Electrons at fillings 2/11, 1/3 and 1/2 of graphene's N = 1 Landau level, with Rytova–Keldysh screening

Spin-polarized electrons on the infinite plane are confined to graphene's N = 1 Landau level, with ν particles per flux quantum. Lengths are in magnetic lengths ℓ, and energies in e²/ℓ. The sheet is polarizable, with screening length 1.5. The pair potential is v(r) = ∫₀^∞ exp(−z) dz/√(r² + 2.25z²), with transform v̂(k) = 2π/(k(1 + 1.5k)). The level's form factor is F = 1 − (1/4)x, with x = k². We bound ε, the least interaction energy per particle less the uniform mean field, in this projected model.

Bounds are rounded outwards: lower ones and their terms down, and upper ones (the trial states' energies) up. Gaps and percentages come from the printed numbers.

The guiding centres Rⱼ have a structure factor s = ⟨|Σⱼ exp(ik·Rⱼ)|²⟩/N ≥ 0, averaged over angles and without the mean density's peak. Write x = k² and [f] = ∫s f exp(−x/2) dx. A particle has on average aₘ = 2ν − 2(−1)ᵐ + [Lₘ] ≥ 0 partners of relative angular momentum m, with Laguerre's Lₘ(x). The statistics make aₘ = 0 for even m. With U = (1 − (1/4)x)² v̂/(4π), ε = ε₀ + [U]/2, where ε₀ = −½∫U exp(−x/2) dx = −0.26149, rounded down. Since s ≥ 0, any W ≤ U has [W] ≤ [U]. A certificate is a W whose moment the constraints bound from below. Interval arithmetic proves each inequality for all x > 0.

Those are the pair constraints. For three-fermion operators O, ⟨O†O + OO†⟩ ≥ 0 gives matrix conditions on the same unknowns. T2 is for a pair with odd m and a hole with angular momentum j about it, up to some m + j. Its diagonal is aₘ/4 + [ψ] ≥ 1, where ψ = 2(i!/(i + l)!) xˡ Lᵢ⁽ˡ⁾(x)² exp(−x/2), i = min(m, j) and l = |m − j|. T1 is for three particles, up to some total angular momentum, and starts with 3a₁ + a₃ ≥ 16 − 16/(3ν).

ν = 2/11.
W = 0.139L₀ + 0.0746L₁ + 0.0378L₂ + 0.0162L₃ + 0.006L₄ + 0.0019L₅ = 0.2755 − 0.2323x + 0.1414x²/2 − 0.0592x³/6 + 0.0155x⁴/24 − 0.0019x⁵/120 ≤ U

x | 0.5 | 1 | 1.4 | 2 | 4 | 5.4 | 7 | 10
U | 0.2627 | 0.1125 | 0.0643 | 0.0283 | 0 | 0.0059 | 0.0214 | 0.0619
W | 0.1758 | 0.1047 | 0.0642 | 0.0246 | −0.0048 | 0.0055 | 0.0140 | 0.0308

So [W] = 0.1802 − 0.551ν + 0.0746a₁ + 0.0162a₃ + 0.0019a₅, and ε ≥ −0.26149 + 0.04000 = −0.22149.

ν = 1/3. Use T2 for m = 1 and j = 2, with ψ = x(2 − x)² exp(−x/2). The optimum with pair constraints alone violates it, with a₁/4 + [ψ] = 0.851.
W = 0.0742L₀ + 0.03585L₁ + 0.0105L₂ + 0.0012L₃ + 0.0086ψ = 0.12175 − 0.06045x + 0.0141x²/2 − 0.0012x³/6 + 0.0086ψ ≤ U

x | 0.5 | 1 | 2.4 | 4 | 6.1 | 13.3
U | 0.2627 | 0.1125 | 0.0155 | 0 | 0.0119 | 0.1145
W | 0.1008 | 0.0734 | 0.0155 | −0.0014 | 0.0117 | 0.1132

So [W] = 0.1039 − 0.2435ν + 0.0337a₁ + 0.0012a₃ + 0.0086(a₁/4 + [ψ] − 1), and ε ≥ −0.26149 + 0.01136 = −0.25013.

ν = 1/2. Use T2 for m = 1 and j = 4, with ψ = (1/12)x³(4 − x)² exp(−x/2). The optimum with pair constraints alone violates it, with a₁/4 + [ψ] = 0.599.
W = 0.1126L₀ + 0.0661L₁ + 0.0271L₂ + 0.0209L₃ + 0.007L₄ − 0.0008L₆ + 0.0136ψ = 0.2329 − 0.2062x + 0.1198x²/2 − 0.0329x³/6 − 0.005x⁴/24 + 0.0048x⁵/120 − 0.0008x⁶/720 + 0.0136ψ ≤ U

x | 0.5 | 1 | 2.4 | 5 | 7 | 10 | 18.9
U | 0.2627 | 0.1125 | 0.0155 | 0.0032 | 0.0214 | 0.0619 | 0.2122
W | 0.1454 | 0.0871 | 0.0154 | 0.0030 | −0.0092 | −0.2420 | 0.0845

So [W] ≥ 0.00996 + 0.0136(a₁/4 + [ψ] − 1) + 0.0209(3a₁ + a₃ − 16/3), and ε ≥ −0.26149 + 0.00498 = −0.25651.

Upper bounds come from Hartree–Fock states. Uniform occupation gives νε₀, and each density wave adds its direct energy less its exchange.

State | ν = 2/11 | ν = 1/3 | ν = 1/2
uniform occupation | −0.0475 | −0.0871 | −0.1307
stripes | −0.1801 (period 5.5) | −0.2092 (period 4.6) | −0.2253 (period 4.4)
triangular Wigner crystal | −0.2086 | −0.2273 | −0.2317
triangular crystal of 2-particle bubbles | −0.1568 | −0.2099 | −0.2295
triangular crystal of 3-particle bubbles | – | −0.1848 | −0.2221

Optimized lower bounds follow, first from the pair constraints up to a given m, and last with one group of them left out.

Constraints | ν = 2/11 | ν = 1/3 | ν = 1/2 | Time
s ≥ 0 alone | −0.2615 | −0.2615 | −0.2615 | –
m ≤ 1 | −0.2497 | −0.2582 | −0.2615 | 0.03 s
m ≤ 3 | −0.2276 | −0.2514 | −0.2615 | 0.04 s
m ≤ 5 | −0.2213 | −0.2514 | −0.2615 | 0.05 s
m ≤ 7 | −0.2197 | −0.2514 | −0.2605 | 0.06 s
m ≤ 11 | −0.2195 | −0.2508 | −0.2605 | 0.08 s
m ≤ 15 | −0.2194 | −0.2505 | −0.2605 | 0.2 s
m ≤ 19 | −0.2194 | −0.2505 | −0.2605 | 0.1 s
pairs and T1 to 15 | −0.2194 | −0.2505 | −0.2539 | 0.2 s
pairs and T2 to 4 | −0.2194 | −0.2496 | −0.2598 | 0.2 s
pairs and T2 to 10 | −0.2193 | −0.2461 | −0.2522 | 0.3 s
pairs and T1 to 15 and T2 to 16 | −0.2189 | −0.2447 | −0.2515 | 1.1 s
m ≤ 19 without the statistics' zeros | −0.2194 | −0.2512 | −0.2612 | –
m ≤ 19 without aₘ ≥ 0 | −0.2599 | −0.2602 | −0.2605 | –

With gaps relative to the best trial state's gain over uniform occupation:
At ν = 2/11, −0.2189 ≤ ε ≤ −0.2086 (6.4%); T1 and T2 close 4.6% of the gap that pairs leave.
At ν = 1/3, −0.2447 ≤ ε ≤ −0.2273 (12%); T1 and T2 close 25% of the gap that pairs leave.
At ν = 1/2, −0.2515 ≤ ε ≤ −0.2317 (20%); T1 and T2 close 31% of the gap that pairs leave.

The first amplitudes at the relaxations' optima are uncertified, and 0 means under 0.0005.

m | 1 | 3 | 5 | 7
pseudopotential Vₘ | 0.361 | 0.255 | 0.206 | 0.178
ν = 2/11: aₘ with pair constraints | 0 | 0 | 0 | 0
with T1 and T2 | 0 | 0 | 0 | 0.58
in the best trial state | 0.01 | 0.09 | 0.46 | 1.09
ν = 1/3: aₘ with pair constraints | 0 | 0.38 | 4.95 | 0.90
with T1 and T2 | 0 | 1.52 | 2.24 | 1.12
in the best trial state | 0.28 | 1.40 | 2.08 | 1.52
ν = 1/2: aₘ with pair constraints | 0.17 | 4.57 | 1.75 | 0
with T1 and T2 | 0.72 | 3.17 | 2.02 | 1.29
in the best trial state | 1.18 | 2.57 | 1.99 | 1.50